Local energies for the Bose–Hubbard model on a pentagonal bipyramid

The bonds ⟨ij⟩ are 1–2, 1–5, 1–6, 1–7, 2–3, 2–6, 2–7, 3–4, 3–6, 3–7, 4–5, 4–6, 4–7, 5–6, 5–7. N bosons have H = −Σ t(bᵢ†bⱼ + bⱼ†bᵢ) + Σ U nᵢ(nᵢ − 1)/2. Enclose the lowest eigenvalue E₀ for
  (a) N = 3; t = 2 on 1–2, 1–5, 2–3, 3–4, 4–5 and 1 elsewhere; U = 1
  (b) N = 3; t = 1 on 1–2, 1–5, 2–3, 3–4, 4–5 and 3 elsewhere; U = −1 on sites 6, 7 and 2 elsewhere

Bounds are rounded outwards (lower ones down, upper ones up). Percentages come from the rounded numbers as printed.

(a) Use the symmetric wavefunction ψ of the N positions, labelled by the sites' occupations. A hop from a site with n bosons then carries a factor n. No off-diagonal element is positive, so by Perron–Frobenius some ground state is nonnegative and has every symmetry. Up to the site permutations (1 2 3 4 5), (6 7) and (1 2)(3 5), the amplitudes (with their weights) are ψ₁ on 3000000 (5), ψ₂ on 2100000 (30), ψ₃ on 2010000 (30), ψ₄ on 2000010 (30), ψ₅ on 1110000 (30), ψ₆ on 1101000 (30), ψ₇ on 1100010 (60), ψ₈ on 1010010 (60), ψ₉ on 1000020 (30), ψ₁₀ on 1000011 (30), ψ₁₁ on 0000030 (2), ψ₁₂ on 0000021 (6). The weight w counts the configurations that share an amplitude, times N!/Π nᵢ!. H is symmetric for the squared norm Σ wψ², and ⟨H⟩ = Σ wψ(Hψ)/Σ wψ². On the amplitudes, H acts as
  (Hψ)₁ = 3ψ₁ − 12ψ₂ − 6ψ₄
  (Hψ)₂ = −2ψ₁ − 3ψ₂ − 2ψ₃ − 2ψ₄ − 4ψ₅ − 4ψ₇
  (Hψ)₃ = −2ψ₂ − ψ₃ − 2ψ₄ − 4ψ₅ − 4ψ₆ − 4ψ₈
  (Hψ)₄ = −ψ₁ − 2ψ₂ − 2ψ₃ + ψ₄ − 8ψ₇ − 2ψ₉ − 2ψ₁₀
  (Hψ)₅ = −4ψ₂ − 4ψ₃ − 4ψ₆ − 4ψ₇ − 2ψ₈
  (Hψ)₆ = −4ψ₃ − 4ψ₅ − 4ψ₆ − 2ψ₇ − 4ψ₈
  (Hψ)₇ = −2ψ₂ − 4ψ₄ − 2ψ₅ − ψ₆ − 4ψ₈ − 2ψ₉ − 2ψ₁₀
  (Hψ)₈ = −2ψ₃ − ψ₅ − 2ψ₆ − 4ψ₇ − 4ψ₈ − 2ψ₉ − 2ψ₁₀
  (Hψ)₉ = −2ψ₄ − 4ψ₇ − 4ψ₈ − 3ψ₉ − ψ₁₁ − ψ₁₂
  (Hψ)₁₀ = −2ψ₄ − 4ψ₇ − 4ψ₈ − 4ψ₁₀ − 2ψ₁₂
  (Hψ)₁₁ = −15ψ₉ + 3ψ₁₁
  (Hψ)₁₂ = −5ψ₉ − 10ψ₁₀ + ψ₁₂
The row sums are −15, −17, −17, −16, −18, −18, −17, −17, −15, −16, −12, −14, so E₀ ≥ −18 (Gershgorin).

For any positive ψ, the lowest level is a weighted average of the entry-by-entry ratios Hψ/ψ, as the overlap of ψ with that nonnegative ground state shows. So the least ratio is a lower bound (Barta), while ⟨H⟩ is an upper bound. ψ = (14, 16, 16, 14, 17, 17, 15, 15, 12, 13, 9, 11) gives Hψ = (−234, −264, −272, −234, −286, −290, −249, −253, −204, −222, −153, −179), with ratios of about −16.71, −16.5, −17, −16.71, −16.82, −17.06, −16.6, −16.87, −17, −17.08, −17, −16.27. The least gives E₀ ≥ −222/13 ≥ −17.0770, and ⟨H⟩ = (−16380 − 126720 − 130560 − 98280 − 145860 − 147900 − 224100 − 227700 − 73440 − 86580 − 2754 − 11814)/(980 + 7680 + 7680 + 5880 + 8670 + 8670 + 13500 + 13500 + 4320 + 5070 + 162 + 726) ≤ −16.8157.

ψ = (68, 78, 81, 69, 85, 87, 74, 76, 61, 66, 47, 54) gives Hψ = (−1146, −1306, −1367, −1163, −1432, −1464, −1247, −1275, −1022, −1110, −774, −911), with ratios of about −16.85, −16.74, −16.88, −16.86, −16.85, −16.83, −16.85, −16.78, −16.75, −16.82, −16.47, −16.87. The least gives E₀ ≥ −1367/81 ≥ −16.8766, and ⟨H⟩ = (−389640 − 3056040 − 3321810 − 2407410 − 3651600 − 3821040 − 5536680 − 5814000 − 1870260 − 2197800 − 72756 − 295164)/(23120 + 182520 + 196830 + 142830 + 216750 + 227070 + 328560 + 346560 + 111630 + 130680 + 4418 + 17496) ≤ −16.8186.

Hence −16.8766 ≤ E₀ ≤ −16.8186, a gap of 0.34% of the trial energy's depth below the best unsymmetrized configuration (at 0). Numerically (uncertified) E₀ ≈ −16.8188, so the lower bound has over 99% of the slack.

(b) Now
  (Hψ)₁ = 6ψ₁ − 6ψ₂ − 18ψ₄
  (Hψ)₂ = −ψ₁ − ψ₃ − 6ψ₄ − 2ψ₅ − 12ψ₇
  (Hψ)₃ = −ψ₂ + ψ₃ − 6ψ₄ − 2ψ₅ − 2ψ₆ − 12ψ₈
  (Hψ)₄ = −3ψ₁ − 6ψ₂ − 6ψ₃ + 2ψ₄ − 4ψ₇ − 6ψ₉ − 6ψ₁₀
  (Hψ)₅ = −2ψ₂ − 2ψ₃ − 2ψ₆ − 12ψ₇ − 6ψ₈
  (Hψ)₆ = −2ψ₃ − 2ψ₅ − 2ψ₆ − 6ψ₇ − 12ψ₈
  (Hψ)₇ = −6ψ₂ − 2ψ₄ − 6ψ₅ − 3ψ₆ − 2ψ₈ − 6ψ₉ − 6ψ₁₀
  (Hψ)₈ = −6ψ₃ − 3ψ₅ − 6ψ₆ − 2ψ₇ − 2ψ₈ − 6ψ₉ − 6ψ₁₀
  (Hψ)₉ = −6ψ₄ − 12ψ₇ − 12ψ₈ − 3ψ₉ − 3ψ₁₁ − 3ψ₁₂
  (Hψ)₁₀ = −6ψ₄ − 12ψ₇ − 12ψ₈ − 2ψ₁₀ − 6ψ₁₂
  (Hψ)₁₁ = −45ψ₉ − 3ψ₁₁
  (Hψ)₁₂ = −15ψ₉ − 30ψ₁₀ − ψ₁₂
The row sums are −18, −22, −22, −29, −24, −24, −31, −31, −39, −38, −48, −46, so E₀ ≥ −48.

ψ = (2, 2, 2, 3, 2, 2, 3, 3, 4, 4, 6, 6) gives Hψ = (−54, −62, −62, −84, −66, −66, −90, −90, −138, −134, −198, −186), with ratios −27, −31, −31, −28, −33, −33, −30, −30, −34.5, −33.5, −33, −31. The least gives E₀ ≥ −69/2 = −34.5, and ⟨H⟩ = (−540 − 3720 − 3720 − 7560 − 3960 − 3960 − 16200 − 16200 − 16560 − 16080 − 2376 − 6696)/(20 + 120 + 120 + 270 + 120 + 120 + 540 + 540 + 480 + 480 + 72 + 216) ≤ −31.4951.

ψ = (5, 5, 5, 7, 5, 5, 7, 7, 11, 10, 17, 15) gives Hψ = (−126, −146, −146, −215, −156, −156, −229, −229, −339, −320, −546, −480), with ratios of about −25.2, −29.2, −29.2, −30.71, −31.2, −31.2, −32.71, −32.71, −30.82, −32, −32.12, −32. The least gives E₀ ≥ −229/7 ≥ −32.7143, and ⟨H⟩ = (−3150 − 21900 − 21900 − 45150 − 23400 − 23400 − 96180 − 96180 − 111870 − 96000 − 18564 − 43200)/(125 + 750 + 750 + 1470 + 750 + 750 + 2940 + 2940 + 3630 + 3000 + 578 + 1350) ≤ −31.5711.

Hence −32.7143 ≤ E₀ ≤ −31.5711, a gap of 4.0% of the trial energy's depth below the best unsymmetrized configuration (at −3). Numerically E₀ ≈ −31.6143, so the lower bound has 96% of the slack.